A two-dimensional donor in a three-quarter disc: hypervirial bounds

In effective atomic units, H = −½∇² − 2/r acts in the 2D continuum region r < 1, 0 < φ < 3π/2, with ψ = 0 at r = 1 and ψ = 0 on the flat part of the boundary. The wave function is regular at r = 0. Use moments of the density to locate E, the lowest level with the angular factor sin(2φ/3), and its force on the wall at r = R = 1, meaning −∂E/∂R at fixed potential. Levels are counted within that sector.

Bounds, including intermediate ones, are rounded outwards (lower ones down, upper ones up), and the e at which the search starts is rounded down. Gaps come from the printed numbers.

With r = x and e = 2E, u = √r × (radial function) obeys −u″ + Qu = eu, where Q = (7/36)/x² − 4/x. Let ∫u² dx = 1 and w = u′(1)². For g(0) = 0, the commutator with g∂ + ∂g gives ⟨Dg⟩ = g(1)w, where Dg = ½g‴ + 2(e − Q)g′ − Q′g. So
  g = x: w = 2e + 4⟨1/x⟩
  g = x²: w = 4e⟨x⟩ − (7/18)⟨1/x⟩ + 12
  g = x³: w = 6e⟨x²⟩ + 20/9 + 20⟨x⟩
  g = x⁴: w = 8e⟨x³⟩ + (65/6)⟨x⟩ + 28⟨x²⟩
  g = x⁵: w = 10e⟨x⁴⟩ + (256/9)⟨x²⟩ + 36⟨x³⟩
  g = x⁶: w = 12e⟨x⁵⟩ + (1045/18)⟨x³⟩ + 44⟨x⁴⟩
  g = x⁷: w = 14e⟨x⁶⟩ + (308/3)⟨x⁴⟩ + 52⟨x⁵⟩
If Dg > 0 inside and g(1) ≤ 0, the two sides have opposite signs, so no level has that e. Dg is linear in e, so checking two energies excludes all between. The windows below are placed knowing the levels, from local-energy bounds.

Removing the wall at r = 1 lowers every level, to the Coulomb level n = 2/3 + 1/2 = 7/6, so E ≥ −2²/(2·(7/6)²) ≥ −1.470. The search therefore starts at e = −3.

g = 2x + x² − 28x³ + 56x⁴ − 44x⁵ + 13x⁶ has g(1) = 0 and
  x·Dg = e(4x + 4x² − 168x³ + 448x⁴ − 440x⁵ + 156x⁶) + 137/18 − (452/9)x + (140/3)x² + (2848/9)x³ − (14927/18)x⁴ + 572x⁵.
At e = −3 that is 137/18 − (560/9)x + (104/3)x² + (7384/9)x³ − (39119/18)x⁴ + 1892x⁵ − 468x⁶, which stays above 0.16 on 0 < x < 1, coming closest near x = 0.22.
At e = −0.5 that is 137/18 − (470/9)x + (134/3)x² + (3604/9)x³ − (18959/18)x⁴ + 792x⁵ − 78x⁶, which stays above 0.11 on 0 < x < 1, coming closest near x = 0.30.
This excludes −3 ≤ e ≤ −0.5.

g = x + 3x² − 27x³ + 54x⁴ − 49x⁵ + 22x⁶ − 4x⁷ has g(1) = 0 and
  x·Dg = e(2x + 12x² − 162x³ + 432x⁴ − 490x⁵ + 264x⁶ − 56x⁷) + 17/6 − 24x + 45x² + (1064/9)x³ − (4381/9)x⁴ + (1672/3)x⁵ − 208x⁶.
At e = −0.5 that is 17/6 − 25x + 39x² + (1793/9)x³ − (6325/9)x⁴ + (2407/3)x⁵ − 340x⁶ + 28x⁷, which stays above 0.07 on 0 < x < 1, coming closest near x = 0.23.
At e = 0.5 that is 17/6 − 23x + 51x² + (335/9)x³ − (2437/9)x⁴ + (937/3)x⁵ − 76x⁶ − 28x⁷, which stays above 0.031 on 0 < x < 1, coming closest near x = 0.31.
This excludes −0.5 ≤ e ≤ 0.5.

g = 3x − 97x² + 464x³ − 827x⁴ + 632x⁵ − 175x⁶ has g(1) = 0 and
  x·Dg = e(6x − 388x² + 2784x³ − 6616x⁴ + 6320x⁵ − 2100x⁶) + 895/18 − (1196/9)x + (1925/6)x² − (46612/9)x³ + (226661/18)x⁴ − 7700x⁵.
At e = 9 that is 895/18 − (710/9)x − (19027/6)x² + (178892/9)x³ − (845131/18)x⁴ + 49180x⁵ − 18900x⁶, which stays above 2.1 on 0 < x < 1, coming closest near x = 0.27.
At e = 15 that is 895/18 − (386/9)x − (32995/6)x² + (329228/9)x³ − (1559659/18)x⁴ + 87100x⁵ − 31500x⁶, which stays above 0.86 on 0 < x < 1, coming closest near x = 0.71.
This excludes 9 ≤ e ≤ 15.

Local-energy bounds show that the lowest level is the only one between e = 0.5 and 9, with the next Δ ≈ 29.1 higher. For each degree of g, linear programs extend chains of excluded windows inwards from those two values until the steps become small, each aimed part of the way to the known level and checked exactly. On what is left, any g with g(1) = 1 puts w between the extremes of Dg.
degree | new windows | e ≥ | e ≤ | gap/Δ | w ≥ | w ≤ | seconds
4 | 0 | 0.5 | 9.0 | 0.29 | 11 | 31 | 0.06
6 | 10 | 0.9 | 2.1 | 0.041 | 12.7 | 14.9 | 0.2
8 | 21 | 1.545 | 1.559 | 4.8e-4 | 13.829 | 13.856 | 0.5
10 | 25 | 1.551757 | 1.551797 | 1.4e-6 | 13.842357 | 13.842441 | 0.7
The best of these give 0.775878 ≤ E ≤ 0.775899, and the force w/(2R³) = w/2 lies between 6.921178 and 6.921221.

The eigenfunction has e ≈ 1.55, ⟨1/x⟩ ≈ 2.685, ⟨x⟩ ≈ 0.4650 and ⟨x²⟩ ≈ 0.2491 (uncertified), so the first relation reads w ≈ 3.10 + 10.74 ≈ 13.8.